Replacing the long-range repulsion in a C₁₀H₁₀ non-Kekulé diradical with one square by a short-range lower bound

The molecule is C₁₀H₁₀, with the SMILES [CH2]C(=C)C=C1C(=C)C=C1[CH2]. Its 10 carbons, numbered in that order, have one π orbital each, and the 10 bonds are 1–2–3, 4–5–6–7, 8–9–10, 2–4, 5–9 and 6–8. The Hamiltonian is H = −t Σ hᵢⱼ + U Σ nᵢ↑nᵢ↓ + Σ Vᵢⱼ(nᵢ − 1)(nⱼ − 1), where hᵢⱼ = Σσ (c†ᵢσ cⱼσ + h.c.) hops along a bond. Here t = 2.4 eV and U = 8 eV. The geometry is idealized as flat, with bonds of 1.4 Å, regular rings, radial bonds from the rings and 120° angles in the chains; 1–2–4–5 and 2–4–5–9 are trans. The last sum has each pair of atoms once. At r Å apart, Vᵢⱼ is the screened form U/(2√(1 + 0.6117r²)) rounded to 0.01 eV, which at the shortest distances gives 2.70 eV at 1.40 Å, 2.17 eV at 1.98 Å and 1.89 eV at 2.39 Å.

E₀ is the lowest energy of this finite Pariser–Parr–Pople model with 10 π electrons. How much of the repulsion can a short-range model keep, while staying below it as an operator?

Bounds are rounded outwards (lower ones down, upper ones up), and the uniform repulsion W is rounded down. Errors come from the printed numbers.

Up to one-body terms the repulsion is ½Σᵢⱼ Vᵢⱼnᵢnⱼ, with Vᵢᵢ = U. Some of its rows are:
atom 1: 8.00, 2.70, 1.87, 1.87, 1.31, 1.09, 1.06, 0.89, 0.99, 0.87
atom 2: 2.70, 8.00, 2.70, 2.70, 1.87, 1.53, 1.44, 1.15, 1.28, 1.04
atom 3: 1.87, 2.70, 8.00, 1.87, 1.66, 1.67, 1.89, 1.18, 1.17, 0.93
atom 4: 1.87, 2.70, 1.87, 8.00, 2.70, 1.77, 1.42, 1.42, 1.77, 1.42
atom 5: 1.31, 1.87, 1.66, 2.70, 8.00, 2.70, 1.77, 2.17, 2.70, 1.77
atom 6: 1.09, 1.53, 1.67, 1.77, 2.70, 8.00, 2.70, 2.70, 2.17, 1.42
atom 7: 1.06, 1.44, 1.89, 1.42, 1.77, 2.70, 8.00, 1.77, 1.42, 1.03
atom 8: 0.89, 1.15, 1.18, 1.42, 2.17, 2.70, 1.77, 8.00, 2.70, 1.77

Put xᵢ = nᵢ − 1, so that Σxᵢ = 0; all eigenvalues below are on such neutral vectors. If V − W is positive semidefinite on them, dropping ½x·(V − W)x can only lower the energy. This is Onsager's argument, and it leaves the repulsion W and a one-body potential. The simpler model's ground state, tried in the full H, also gives an upper bound. A uniform on-site W can be as large as V's least eigenvalue, 4.578 eV, whose charge pattern is (0.07, −0.25, 0.12, 0.33, −0.55, 0.45, −0.16, −0.28, 0.43, −0.14). With W = 4.57 eV, the dropped term's mean in H's numerical ground state is spread over V's eigenvectors as follows.

eigenvalue v | ⟨x²⟩ along it | ½(v − 4.57)⟨x²⟩
4.578 | 0.5459 | 0.002
4.823 | 0.4703 | 0.059
4.997 | 0.4676 | 0.100
5.250 | 0.4195 | 0.143
5.789 | 0.2289 | 0.140
6.128 | 0.2370 | 0.185
6.672 | 0.1796 | 0.189
7.891 | 0.1292 | 0.215
10.128 | 0.0650 | 0.181

A small semidefinite program then chooses, for each of three ranges, a W that is positive semidefinite on neutral vectors and makes that mean nearly least, and V − W ⪰ 0 is checked exactly after rounding. The table has each entry where some W isn't 0.

atom or pair | V | W on-site | W up to one bond | W up to two bonds
1 | 8.00 | 6.15 | 5.73 | 7.13
2 | 8.00 | 3.78 | 5.94 | 6.84
3 | 8.00 | 5.42 | 5.67 | 5.95
4 | 8.00 | 5.02 | 5.49 | 6.43
5 | 8.00 | 4.54 | 5.19 | 5.90
6 | 8.00 | 3.93 | 5.58 | 5.81
7 | 8.00 | 5.60 | 5.84 | 5.95
8 | 8.00 | 5.65 | 5.21 | 6.68
9 | 8.00 | 3.76 | 5.43 | 6.19
10 | 8.00 | 6.13 | 6.58 | 6.62
1–2 | 2.70 | 0 | 0.75 | 1.78
2–3 | 2.70 | 0 | 0.75 | 1.28
2–4 | 2.70 | 0 | 0.55 | 1.41
4–5 | 2.70 | 0 | 0.32 | 0.89
5–6 | 2.70 | 0 | 0.38 | 0.67
5–9 | 2.70 | 0 | 0.32 | 0.81
6–7 | 2.70 | 0 | 0.72 | 0.73
6–8 | 2.70 | 0 | 0.41 | 1.08
8–9 | 2.70 | 0 | 0.25 | 1.17
9–10 | 2.70 | 0 | 0.90 | 1.17
1–3 | 1.87 | 0 | 0 | 0.65
1–4 | 1.87 | 0 | 0 | 0.80
2–5 | 1.87 | 0 | 0 | 0.29
3–4 | 1.87 | 0 | 0 | 0.53
4–6 | 1.77 | 0 | 0 | 0.08
4–9 | 1.77 | 0 | 0 | 0.14
5–7 | 1.77 | 0 | 0 | −0.02
5–8 | 2.17 | 0 | 0 | 0.48
5–10 | 1.77 | 0 | 0 | 0.13
6–9 | 2.17 | 0 | 0 | 0.35
7–8 | 1.77 | 0 | 0 | 0.42
8–10 | 1.77 | 0 | 0 | 0.50

Each interacting model's energy is certified by Barta's inequality in Lieb's cone of spin-reflection-positive states, in about 0.1 s. The best determinant found, which breaks spin symmetry with |n↑ − n↓| up to 0.76, gives −15.961 eV, which is 1.436 eV above the last row's upper bound. Errors are measured from that bound, as shares of this correlation energy.

W | largest eigenvalue of V − W | dropped term's mean in H's state | Σ⟨nᵢ↑nᵢ↓⟩ in the simpler model | E₀ ≥ | E₀ ≤ | lower bound's error
none (Hartree) | 10.13 | 7.480 | degenerate | −27.376 | – | 695%
uniform on-site | 5.56 | 1.214 | 1.52 | −18.711 | −17.284 | 92%
on-site | 5.34 | 0.888 | 1.46 | −18.346 | −17.331 | 66%
up to one bond | 3.50 | 0.434 | 1.42 | −17.850 | −17.378 | 32%
up to two bonds | 1.46 | 0.160 | 1.39 | −17.562 | −17.394 | 11%
all of V | 0.00 | 0.000 | 1.37 | −17.398 | −17.397 | –

Cutting V off in the fluctuations x, while keeping the one-body potential, isn't safe. Taking U alone or U and the bonds' Vᵢⱼ as W leaves least eigenvalues of −3.42 and −3.81 eV in V − W, and gives energies of about −14.324 and −17.209 eV, both above E₀.